Building the Kantorovich potential of four atoms on 9 sites of a face-centred cubic lattice

A finite lattice model has four atoms, at most one per site. With coordinates in units of 1/√2, the sites are A (1,1,0), B (1,3,0), C (1,0,1), D (1,2,1), E (0,3,1), F (2,3,1), G (1,4,1), H (1,1,2), J (1,3,2). The soft-core pair energy 100/(1 + r⁶/64) is rounded to w = 98, 89, 70, 50, 34, 11 at squared distances r² = 1, 2, 3, 4, 5, 8. The mean occupations are ρ = A 0.4, B 0.6, C 0.3, D 0.4, E 0.4, F 0.6, G 0.6, H 0.3, J 0.4. A plan is a mixture of configurations (lists of occupied sites) with these means, and V is the least mean repulsion of any plan. No quantum state with these occupations has less.

The pair energies are
   B  C  D  E  F  G  H  J
A 89 98 98 70 70 34 89 50
B    34 98 98 98 98 50 89
C       89 34 34 11 98 34
D          98 98 89 98 98
E             89 98 70 98
F                98 70 98
G                   34 98
H                      89

Given any potential u on the sites, call a configuration's repulsion minus its sum of u its net energy. If c is the lowest of the 126 net energies, averaging gives V ≥ c + Σ u_i ρ_i. Start from u = 0. The lowest configurations are ACGJ, BCGH, so V ≥ c = 98 + 34 + 50 + 11 + 34 + 98 = 325.

If every lowest configuration has at most k atoms in a set S, but ρ(S) > k, raising u on S by δ gains δ(ρ(S) − k), until a fuller configuration ties. Each step scans many sets for an S with a large gain. It lists the configurations that are lowest, then one that ties with them soonest and its present net energy.
1. S = ABDEFHJ has ρ = 3.1 but gets 2 from ACGJ, BCGH. ACEJ has 3 there, at 384, so δ = 59. Now u = (59, 59, 0, 59, 59, 59, 0, 59, 59), c = 207, V ≥ 389.9.
2. S = D has ρ = 0.4 but gets none from ACEJ, ACFJ, ACGJ, BCEH, BCFH, BCGH. ADGH has 1 there, at 442 − 59 − 59 − 59 = 265, so δ = 58. Now u = (59, 59, 0, 117, 59, 59, 0, 59, 59), c = 207, V ≥ 413.1.
3. S = ABDEFGJ has ρ = 3.4 but gets at most 3 from ACEJ, ACFJ, ACGJ, ADGH, BCDJ, BCEH, BCFH, BCGH, CDEF. ADEJ has 4 there, at 512 − 59 − 117 − 59 − 59 = 218, so δ = 11. Now u = (70, 70, 0, 128, 70, 70, 11, 59, 70), c = 174, V ≥ 417.5.
4. S = BDEFGHJ has ρ = 3.3 but gets at most 3 from ACEJ, ACFJ, ACGJ, ADEJ, ADFJ, ADGH, BCDJ, CDEF. BDEH has 4 there, at 512 − 70 − 128 − 70 − 59 = 185, so δ = 11. Now u = (70, 81, 0, 139, 81, 81, 22, 70, 81), c = 141, V ≥ 420.8.
5. S = ABEFGHJ has ρ = 3.3 but gets at most 3 from ADEJ, ADFJ, ADGH, BCDJ, BDEH, BDFH, CDEF. ABGH has 4 there, at 394 − 70 − 81 − 22 − 70 = 151, so δ = 10. Now u = (80, 91, 0, 139, 91, 91, 32, 80, 91), c = 111, V ≥ 423.8.
6. S = BEFGJ has ρ = 2.6 but gets at most 2 from ABGH, ADEJ, ADFJ, ADGH, AGHJ, BDEH, BDFH. BCEF has 3 there, at 387 − 91 − 91 − 91 = 114, so δ = 3. Now u = (80, 94, 0, 139, 94, 94, 35, 80, 94), c = 105, V ≥ 425.6.
7. S = CDG has ρ = 1.3 but gets 1 from ABGH, ADEJ, ADFJ, AGHJ, BCEF, BCEJ, BCFJ, BDEH, BDFH, CEFJ. ADGH has 2 there, at 442 − 80 − 139 − 35 − 80 = 108, so δ = 3. Now u = (80, 94, 3, 142, 94, 94, 38, 80, 94), c = 102, V ≥ 426.5.
8. S = FG has ρ = 1.2 but gets at most 1 from ABGH, ADEJ, ADFJ, ADGH, AGHJ, BCEF, BCEJ, BCFJ, BDEH, BDFH, CEFJ. AFGH has 2 there, at 395 − 80 − 94 − 38 − 80 = 103, so δ = 1. Now u = (80, 94, 3, 142, 94, 95, 39, 80, 94), c = 101, V ≥ 426.7.
9. S = BDEGJ has ρ = 2.4 but gets at most 2 from ABGH, ADFJ, ADGH, AFGH, AGHJ, BCEF, BCFJ, BDFH, CEFJ. ADEJ has 3 there, at 512 − 80 − 142 − 94 − 94 = 102, so δ = 1. Now u = (80, 95, 3, 143, 95, 95, 40, 80, 95), c = 99, V ≥ 427.1.
10. S = FG has ρ = 1.2 but gets at most 1 from ABGH, ADEJ, ADFJ, ADGH, AGHJ, BCEF, BCEJ, BCFJ, BDEH, BDFH, CEFJ. AFGH has 2 there, at 395 − 80 − 95 − 40 − 80 = 100, so δ = 1. Now u = (80, 95, 3, 143, 95, 96, 41, 80, 95), c = 98, V ≥ 427.3.
11. S = BDEGJ has ρ = 2.4 but gets at most 2 from ABGH, ADFJ, ADGH, AFGH, AGHJ, BCEF, BCFJ, BDFH, CEFJ. ADEJ has 3 there, at 512 − 80 − 143 − 95 − 95 = 99, so δ = 1. Now u = (80, 96, 3, 144, 96, 96, 42, 80, 96), c = 96, V ≥ 427.7.
12. S = FG has ρ = 1.2 but gets at most 1 from ABGH, ADEJ, ADFJ, ADGH, AGHJ, BCEF, BCEJ, BCFJ, BDEH, BDFH, CEFJ. AFGH has 2 there, at 395 − 80 − 96 − 42 − 80 = 97, so δ = 1. Now u = (80, 96, 3, 144, 96, 97, 43, 80, 96), c = 95, V ≥ 427.9.
13. S = BDEGJ has ρ = 2.4 but gets at most 2 from ABGH, ADFJ, ADGH, AFGH, AGHJ, BCEF, BCFJ, BDFH, CEFJ. ADEJ has 3 there, at 512 − 80 − 144 − 96 − 96 = 96, so δ = 1. Now u = (80, 97, 3, 145, 97, 97, 44, 80, 97), c = 93, V ≥ 428.3.
14. S = FG has ρ = 1.2 but gets at most 1 from ABGH, ADEJ, ADFJ, ADGH, AGHJ, BCEF, BCEJ, BCFJ, BDEH, BDFH, CEFJ. AFGH has 2 there, at 395 − 80 − 97 − 44 − 80 = 94, so δ = 1. Now u = (80, 97, 3, 145, 97, 98, 45, 80, 97), c = 92, V ≥ 428.5.
15. S = BDEGJ has ρ = 2.4 but gets at most 2 from ABGH, ADFJ, ADGH, AFGH, AGHJ, BCEF, BCFJ, BDFH, CEFJ. ADEJ has 3 there, at 512 − 80 − 145 − 97 − 97 = 93, so δ = 1. Now u = (80, 98, 3, 146, 98, 98, 46, 80, 98), c = 90, V ≥ 428.9.
16. S = FG has ρ = 1.2 but gets at most 1 from ABGH, ADEJ, ADFJ, ADGH, AGHJ, BCEF, BCEJ, BCFJ, BDEH, BDFH, CEFJ. AFGH has 2 there, at 395 − 80 − 98 − 46 − 80 = 91, so δ = 1. Now u = (80, 98, 3, 146, 98, 99, 47, 80, 98), c = 89, V ≥ 429.1.
17. S = BDEGJ has ρ = 2.4 but gets at most 2 from ABGH, ADFJ, ADGH, AFGH, AGHJ, BCEF, BCFJ, BDFH, CEFJ. ADEJ has 3 there, at 512 − 80 − 146 − 98 − 98 = 90, so δ = 1. Now u = (80, 99, 3, 147, 99, 99, 48, 80, 99), c = 87, V ≥ 429.5.
18. S = FG has ρ = 1.2 but gets at most 1 from ABGH, ADEJ, ADFJ, ADGH, AGHJ, BCEF, BCEJ, BCFJ, BDEH, BDFH, CEFJ. AFGH has 2 there, at 395 − 80 − 99 − 48 − 80 = 88, so δ = 1. Now u = (80, 99, 3, 147, 99, 100, 49, 80, 99), c = 86, V ≥ 429.7.
19. S = BDEGJ has ρ = 2.4 but gets at most 2 from ABGH, ADFJ, ADGH, AFGH, AGHJ, BCEF, BCFJ, BDFH, CEFJ. ADEJ has 3 there, at 512 − 80 − 147 − 99 − 99 = 87, so δ = 1. Now u = (80, 100, 3, 148, 100, 100, 50, 80, 100), c = 84, V ≥ 430.1.
20. S = FG has ρ = 1.2 but gets at most 1 from ABGH, ADEJ, ADFJ, ADGH, AGHJ, BCEF, BCEJ, BCFJ, BDEH, BDFH, CEFJ. AFGH has 2 there, at 395 − 80 − 100 − 50 − 80 = 85, so δ = 1. Now u = (80, 100, 3, 148, 100, 101, 51, 80, 100), c = 83, V ≥ 430.3.
21. S = BDEGJ has ρ = 2.4 but gets at most 2 from ABGH, ADFJ, ADGH, AFGH, AGHJ, BCEF, BCFJ, BDFH, CEFJ. ADEJ has 3 there, at 512 − 80 − 148 − 100 − 100 = 84, so δ = 1. Now u = (80, 101, 3, 149, 101, 101, 52, 80, 101), c = 81, V ≥ 430.7.
22. S = FG has ρ = 1.2 but gets at most 1 from ABGH, ADEJ, ADFJ, ADGH, AGHJ, BCEF, BCEJ, BCFJ, BDEH, BDFH, CEFJ. AFGH has 2 there, at 395 − 80 − 101 − 52 − 80 = 82, so δ = 1. Now u = (80, 101, 3, 149, 101, 102, 53, 80, 101), c = 80, V ≥ 430.9.

The lowest configurations still can't be mixed into ρ. Maximizing over all potentials at once, a linear program, gives u = (48, 102, −40, 121, 102, 102, 75, 48, 102), c = 121 and V ≥ 440. Its lowest configurations do yield a plan, which attains that bound:
probability | configuration | repulsion | sum of u
0.3 | BCEF | 34 + 98 + 98 + 34 + 34 + 89 = 387 | 266
0.3 | BDGH | 98 + 98 + 50 + 89 + 98 + 34 = 467 | 346
0.2 | AFGJ | 70 + 34 + 50 + 98 + 98 + 98 = 448 | 327
0.1 | ADGJ | 98 + 34 + 50 + 89 + 98 + 98 = 467 | 346
0.1 | AEFJ | 70 + 70 + 50 + 89 + 98 + 98 = 475 | 354
Hence V = 0.3·387 + 0.3·467 + 0.2·448 + 0.1·467 + 0.1·475 = 440, which is 122.16 below the mean field, Σ_{i<j} w_ij ρ_i ρ_j = 562.16. Relative to that 122.16, the gap was 94% initially, 13% after step 5, 10% after step 11, 8.6% after step 17 and 7.4% after step 22.

A state with this density exceeds V by its mean net energy above c. The next configurations are AEGH (1 above), AFGH (1 above), BCGJ (4 above), CEFG (4 above), ABGJ (10 above) and BGHJ (10 above). So any state with this density, quantum or classical, whose repulsion is at most 440.1 has at least 90% of its probability on the 14 lowest ones.